One electron on the bare nuclei of CH₂BF₃O₂ (SMILES OB(O)C(F)(F)F)

The 9 nuclei of CH₂BF₃O₂ are fixed by this idealized Z-matrix, in bohr and degrees:
O1
B2 O1 2.75
O3 B2 2.75 O1 120
C4 B2 3 O1 120 O3 180
F5 C4 2.6 B2 109 O1 −60
F6 C4 2.6 B2 110 O1 180
F7 C4 2.6 B2 109 O1 60
H8 O1 1.85 B2 105 O3 90
H9 O3 1.85 B2 105 O1 −90
One nonrelativistic electron in ℝ³ has H = −½Δ − Σ Zᵢ/rᵢ in atomic units. We enclose the deepest levels of this ion, CH₂BF₃O₂⁵⁵⁺.

Bounds are rounded outwards (lower ones down, upper ones up). Percentages come from the printed numbers.

Near a nucleus Z, the other 8 attract by Φ + U₁ + U₂ + …, where the multipole Uₗ has the angular mean square (Mₗrˡ)²/(2l+1), so M₁ is the field. Its 1s level should be near e = −Z²/2 − Φ. Distances are shown rounded, but all sums use them unrounded.
O1: Φ = 5/2.75 + 8/4.76 + 6/4.98 + 2×9/5.76 + 9/7.14 + 1/1.85 + 1/5.48 ≈ 9.813, so e ≈ −41.813. The fields, 0.66 from B2, 0.35 from O3, 0.29 from H8, 0.27 from F5 and 4 more, combine to M₁ = 1.70; M₂ = 0.307 and M₃ = 0.152.
O3: Φ = 8/4.76 + 5/2.75 + 6/4.98 + 2×9/6.70 + 9/5.26 + 1/5.48 + 1/1.85 ≈ 9.823, so e ≈ −41.823. The fields, 0.66 from B2, 0.35 from O1, 0.32 from F6, 0.29 from H9 and 4 more, combine to M₁ = 1.70; M₂ = 0.301 and M₃ = 0.153.
C4: Φ = 2×8/4.98 + 5/3 + 3×9/2.6 + 2×1/5.68 ≈ 15.615, so e ≈ −33.615. The fields, 1.3 from F5, 1.3 from F6, 1.3 from F7, 0.56 from B2 and 4 more, combine to M₁ = 0.152; M₂ = 0.241 and M₃ = 0.501.
F5: Φ = 8/5.76 + 5/4.56 + 8/6.70 + 6/2.6 + 9/4.25 + 9/4.26 + 1/6.90 + 1/7.83 ≈ 10.494, so e ≈ −50.994. The fields, 0.89 from C4, 0.50 from F6, 0.50 from F7, 0.24 from O1 and 4 more, combine to M₁ = 2.18; M₂ = 0.488 and M₃ = 0.137.
F6: Φ = 8/7.14 + 5/4.59 + 8/5.26 + 6/2.6 + 2×9/4.25 + 1/7.81 + 1/5.80 ≈ 10.577, so e ≈ −51.077. The fields, 0.89 from C4, 0.50 from F5, 0.50 from F7, 0.29 from O3 and 4 more, combine to M₁ = 2.17; M₂ = 0.480 and M₃ = 0.138.
F7: Φ = 8/5.76 + 5/4.56 + 8/6.70 + 6/2.6 + 9/4.26 + 9/4.25 + 1/5.69 + 1/6.79 ≈ 10.544, so e ≈ −51.044. The fields, 0.89 from C4, 0.50 from F6, 0.50 from F5, 0.24 from O1 and 4 more, combine to M₁ = 2.18; M₂ = 0.485 and M₃ = 0.137.

Cutting space into disjoint balls and their exterior, with Neumann conditions, lowers every level. For a nucleus alone in a ball of radius d, the slopes of hydrogen's regular s and p solutions at Zd give floors, in units of Z²: F (d = 1.1) has its first two levels above −0.501×81 and −0.142×81; O (d = 1) has its first two levels above −0.501×64 and −0.159×64; C (d = 0.8) has its first two levels above −0.509×36 and −0.193×36; B (d = 0.7) has no level under −0.559×25; H (d = 0.5) has no level under −3.056. In B2's ball the others attract by at most Σ Z/(distance − 0.7) ≈ 2×8/2.05 + 6/2.3 + 2×9/3.86 + 9/3.89 + 2×1/2.99, which rounds up to 18.1. The exterior's potential is harmonic, so it is lowest on some ball's surface. For each ball, here are that attraction, the floors under its first two levels, and the floor under the potential on its surface.
ball | others | first | second | surface
O1, O3 | 13.2 | −45.3 | −23.4 | −21.2
B2 | 18.1 | −32.1 | – | −25.3
C4 | 21.6 | −40.0 | −28.6 | −29.1
F5, F7 | 14.7 | −55.3 | −26.3 | −22.9
F6 | 14.8 | −55.4 | −26.4 | −23.0
H8 (the worst H) | 14.9 | −18.0 | – | −16.9
So at most 6 levels lie under ρ = −32.1, set by B2's first level, and the ground energy is at least −55.4, against −1568 for the united atom. The balls tried give no ρ a full hartree above the 1s levels of B, so those aren't enclosed.

With that count, Temple's lower bound lies about σ²/(−32.1 − e) under the energy of a trial function with variance σ². A plain 1s has σ² ≈ M₁²/Z² + 9M₂²/2Z⁴ + 45M₃²/Z⁶. The factor 1 + Σ Uₗ(1/(lZ²) + r/((l+1)Z)), over l ≤ L, cancels those multipoles and gains about 9M₁²/4Z⁴ + 15M₂²/2Z⁶ + 525M₃²/8Z⁸.
O1: σ² ≈ 1.70²/64 + 0.307²/910 + 0.152²/5825 ≈ 0.045, and with every remainder bounded it is at most 0.046, costing 0.046/9.71 = 0.0047. Polarizing gains 0.0016 + 2.7×10⁻⁶ + 9.0×10⁻⁸, and leaves σ² ≤ 0.00018, 2.5×10⁻⁵, 2.0×10⁻⁵ for L = 1, 2, 3.
O3: σ² ≈ 1.70²/64 + 0.301²/910 + 0.153²/5825 ≈ 0.045, and with every remainder bounded it is at most 0.046, costing 0.046/9.72 = 0.0047. Polarizing gains 0.0016 + 2.6×10⁻⁶ + 9.2×10⁻⁸, and leaves σ² ≤ 0.00018, 2.5×10⁻⁵, 2.0×10⁻⁵ for L = 1, 2, 3.
C4: σ² ≈ 0.152²/36 + 0.241²/288 + 0.501²/1037 ≈ 0.0011, and with every remainder bounded it is at most 0.0012, costing 0.0012/1.52 = 0.00079. Polarizing gains 4.0×10⁻⁵ + 9.3×10⁻⁶ + 9.8×10⁻⁶, and leaves σ² ≤ 0.00051, 0.00030, 2.1×10⁻⁵ for L = 1, 2, 3.
F5: σ² ≈ 2.18²/81 + 0.488²/1458 + 0.137²/11810 ≈ 0.059, and with every remainder bounded it is at most 0.060, costing 0.060/18.9 = 0.0032. Polarizing gains 0.0016 + 3.4×10⁻⁶ + 2.9×10⁻⁸, and leaves σ² ≤ 0.00026, 2.3×10⁻⁵, 2.0×10⁻⁵ for L = 1, 2, 3.
F6: σ² ≈ 2.17²/81 + 0.480²/1458 + 0.138²/11810 ≈ 0.058, and with every remainder bounded it is at most 0.059, costing 0.059/19.0 = 0.0031. Polarizing gains 0.0016 + 3.3×10⁻⁶ + 2.9×10⁻⁸, and leaves σ² ≤ 0.00025, 2.2×10⁻⁵, 2.0×10⁻⁵ for L = 1, 2, 3.
F7: σ² ≈ 2.18²/81 + 0.485²/1458 + 0.137²/11810 ≈ 0.059, and with every remainder bounded it is at most 0.059, costing 0.059/18.9 = 0.0031. Polarizing gains 0.0016 + 3.3×10⁻⁶ + 2.9×10⁻⁸, and leaves σ² ≤ 0.00026, 2.3×10⁻⁵, 2.0×10⁻⁵ for L = 1, 2, 3.

Lehmann's method treats the 6 functions together: if (H−λ)(H−ρ) is negative on the span of m of them, m levels lie between λ and ρ. Terms between sites are bounded by Cauchy–Schwarz. This and Ritz's upper bounds take 0.7 s of interval arithmetic. The table has each level's enclosure without polarization, its widths before rounding as L grows, and the best enclosure.
level | near | L=0 | widths at L=1, 2, 3 | best | width/Φ
1 | F6 | [−51.0801, −51.0770] | 1×10⁻⁵, 1×10⁻⁶, 9×10⁻⁷ | [−51.0786255, −51.0786245] | 9×10⁻⁶%
2 | F7 | [−51.0476, −51.0444] | 1×10⁻⁵, 1×10⁻⁶, 9×10⁻⁷ | [−51.0460911, −51.0460901] | 9×10⁻⁶%
3 | F5 | [−50.9973, −50.9941] | 1×10⁻⁵, 1×10⁻⁶, 9×10⁻⁷ | [−50.9957724, −50.9957714] | 1×10⁻⁵%
4 | O3 | [−41.8277, −41.8229] | 2×10⁻⁵, 2×10⁻⁶, 2×10⁻⁶ | [−41.824565, −41.824562] | 3×10⁻⁵%
5 | O1 | [−41.8178, −41.8130] | 2×10⁻⁵, 2×10⁻⁶, 2×10⁻⁶ | [−41.814665, −41.814663] | 2×10⁻⁵%
6 | C4 | [−33.61601, −33.61523] | 0.0003, 0.0002, 1×10⁻⁵ | [−33.61531, −33.61528] | 0.0002%

The F levels spread over at least 0.0828, from F6 up to F5. The O levels spread over at least 0.00989, from O3 up to O1. To more digits F5's e is in [−50.9941309, −50.9941308], so level 3 lies between 0.00164 and 0.00165 below it. The balls' −55.4 was 8.5% too low.